Second-order bounds on the dipole moment μ_z of phenylboronic acid

Phenylboronic acid, C₆H₇BO₂, has the SMILES OB(O)c1ccccc1, whose order numbers its heavy atoms. It is held planar, with these (y, z) in Å and their images under y → −y: O1 (1.21, −2.57), B2 (0, −1.92), C4 (0, −0.36), C5 (1.21, 0.36), C6 (1.21, 1.76), C7 (0, 2.46), H on O1 (1.15, −3.54). The other hydrogens lie on the outer bisectors, with C–H = 1.09 Å. Ĥ is the Coulomb Hamiltonian of 8 of its 10 valence π electrons (56 electrons in all are frozen) in 8 orbitals: π₂² π₃² π₄² π₅² of Hartree–Fock (RHF) in 6-31G, and the 4 virtual π combinations closest to the STO-3G space. Its rounded integrals define a finite-basis problem, not the continuum one. Energies are in Eh, with totals counted from E(RHF) = −405.664 Eh. The Fock levels are π₂ −0.510 (50% each on O1 and O3), π₃ −0.486, π₄ −0.327 (34% on C4), π₅ −0.322 (26% each on C6 and C8), π₆ 0.192 (26% on B2), π₇ 0.246 (26% each on C5 and C9), π₈ 0.342 (44% on B2) and π₉ 0.488 (24% on C4). Percentages are uncertified weights of orbitals on atoms and, below, of vectors in excitations i → a of the RHF determinant (only the largest are listed).

ψ is the lowest of 900 ¹A₁ states (in C₂v), and A is the dipole moment μ_z, Σqz over all charges q, about the centre of nuclear charge (in D). Operators are projected on these states. Enclose ⟨A⟩ in ψ with a width quadratic in the error of the trial states φ: Ritz vectors in the Hartree–Fock determinant's Krylov spaces. A sharp floor under the second level may be used. Bounds are rounded outwards. Widths are taken from the printed bounds; other table entries, intermediate steps and diagnostics use unrounded values.

As exceptions, shares of the width and ratios quoted in the text come from the printed numbers. The bound s on the sine of φ's angle to ψ is rounded up.

The one-electron matrix of A has the rounded eigenvalues −12.8, −9.4 (×2), −2.6, −2.4, 1, 8.8, 11.4, and the frozen electrons add 8.6. Filling the unrounded ones from either end with 4 pairs gives A₋ = −60 ≤ A ≤ A₊ = 47. The second ¹A₁ level (70% π₄ → π₆), rounded down, is β = 0.274. A verified Cholesky factorization of Ĥ − β plus a rank-one term proves that only ψ lies below it (this step needs the whole matrix, and is not timed below). Let E and a be the means in φ, r = (Ĥ − E)φ, σ = ‖r‖ and f = (A − a)φ. By Temple and Eckart, the sine of φ's angle to ψ is at most s = σ/√(σ² + (β − E)²).

For x ⊥ φ, subtracting [Ĥ, |x⟩⟨φ| − |φ⟩⟨x|] from A leaves ⟨A⟩ unchanged since ψ is an eigenstate (the hypervirial theorem). In φ, the mean becomes a′ = a − 2⟨r, x⟩ and the spread ρ = ‖f − Kx‖, where K is Ĥ − E projected off φ. Splitting ψ along and across φ then puts ⟨A⟩ between a′ ∓ 2sρ + s²(A∓ − a′ ∓ 2σ‖x‖), and solving Kx ≈ f removes the term linear in s.

Krylov 6 has E = −0.0712 and σ = 0.005734, so s = 0.005734/√(0.005734² + 0.3452²) ≈ 0.0167. It has a = −2.7971, ‖f‖ = 6.080 and ⟨r, f⟩ = 0.00634. On f, K has mean 0.40139 and root mean square 0.40898, so the best multiple is x = (0.40139/0.40898²) f = 2.40 f, with ρ = 6.080×√(1 − (0.40139/0.40898)²) ≈ 1.17. With x minimizing ρ among m vectors f, Kf, …:
m | ms | ρ | ‖x‖ | a′ | 2sρ | lower | upper
0 | – | 6.08 | 0 | −2.7971 | 0.202 | −3.02 | −2.58
1 | 4 | 1.17 | 14.6 | −2.8275 | 0.0387 | −2.89 | −2.77
2 | 9 | 0.528 | 15.3 | −2.8307 | 0.0175 | −2.865 | −2.799
4 | 17 | 0.183 | 15.5 | −2.8338 | 0.00609 | −2.856 | −2.813
8 | 25 | 0.0165 | 15.6 | −2.8351 | 0.000548 | −2.852 | −2.820
16 | 35 | 0.000118 | 15.6 | −2.8352 | 3.90×10⁻⁶ | −2.852 | −2.821

At m = 8 the bounds are −2.8351 − 0.000548 − 0.000276×(57.2 + 0.18) and −2.8351 + 0.000548 + 0.000276×(49.8 + 0.18). The two terms in ρ are then 3.4% of the width, against 92% at m = 0. The last x is 60% π₄ → π₆ and 29% π₅ → π₇, and its largest contributions to a′ − a are −0.046 (π₄ → π₆) and 0.012 (π₅ → π₇).

Diagonalization gives −2.834813, from which these errors are counted. Each row uses the first m within 15% of its best width, and the last column divides its width by 0.127, the distance from RHF's −2.708 to the uncertified true −2.835 (A₋ or A₊ marks a bound no better than that):
φ | dimension | σ | s | error of a | of the last a′ | width at m = 0 | m used | lower | upper | relative width
RHF | 1 | 0.234 | 0.650 | 0.13 | −0.018 | 65 | 1 | −35 | 26 | 480
Krylov 2 | 2 | 0.101 | 0.290 | 0.099 | −0.0068 | 18 | 2 | −9 | 3 | 94
Krylov 4 | 4 | 0.0267 | 0.0772 | 0.061 | −0.0027 | 2.6 | 4 | −3.22 | −2.49 | 5.7
Krylov 6 | 6 | 0.00573 | 0.0167 | 0.038 | −0.00037 | 0.44 | 8 | −2.852 | −2.820 | 0.25
Krylov 8 | 8 | 0.00213 | 0.00616 | 0.018 | −2.9×10⁻⁵ | 0.17 | 8 | −2.8372 | −2.8327 | 0.035
Krylov 12 | 12 | 0.000208 | 0.000603 | 0.00074 | −1.0×10⁻⁷ | 0.016 | 16 | −2.834835 | −2.834794 | 0.00032

From Krylov 2 to Krylov 12, s falls 480-fold, the plain width 1100-fold and the corrected one 290000-fold. The RHF value, −2.7075589, is first excluded by Krylov 6, and Krylov 12 proves that correlation in this space lowers ⟨A⟩ by 0.127235 to 0.127277 D. ⟨A⟩ is negative, as Krylov 4 is the first to prove. Of the uncertified shift, −0.127, changes of occupation (chiefly π₃ −0.036, π₄ −0.081, π₅ −0.083, π₆ +0.066 and π₇ +0.083) supply 0.464. The other −0.591 is off-diagonal, A_pq times the density matrix, with its largest terms from π₆–π₈ (2×7.16×(−0.0306) ≈ −0.44), π₄–π₆ (2×3.92×(−0.0193) ≈ −0.15) and π₈–π₉ (2×6.04×(−0.00890) ≈ −0.11).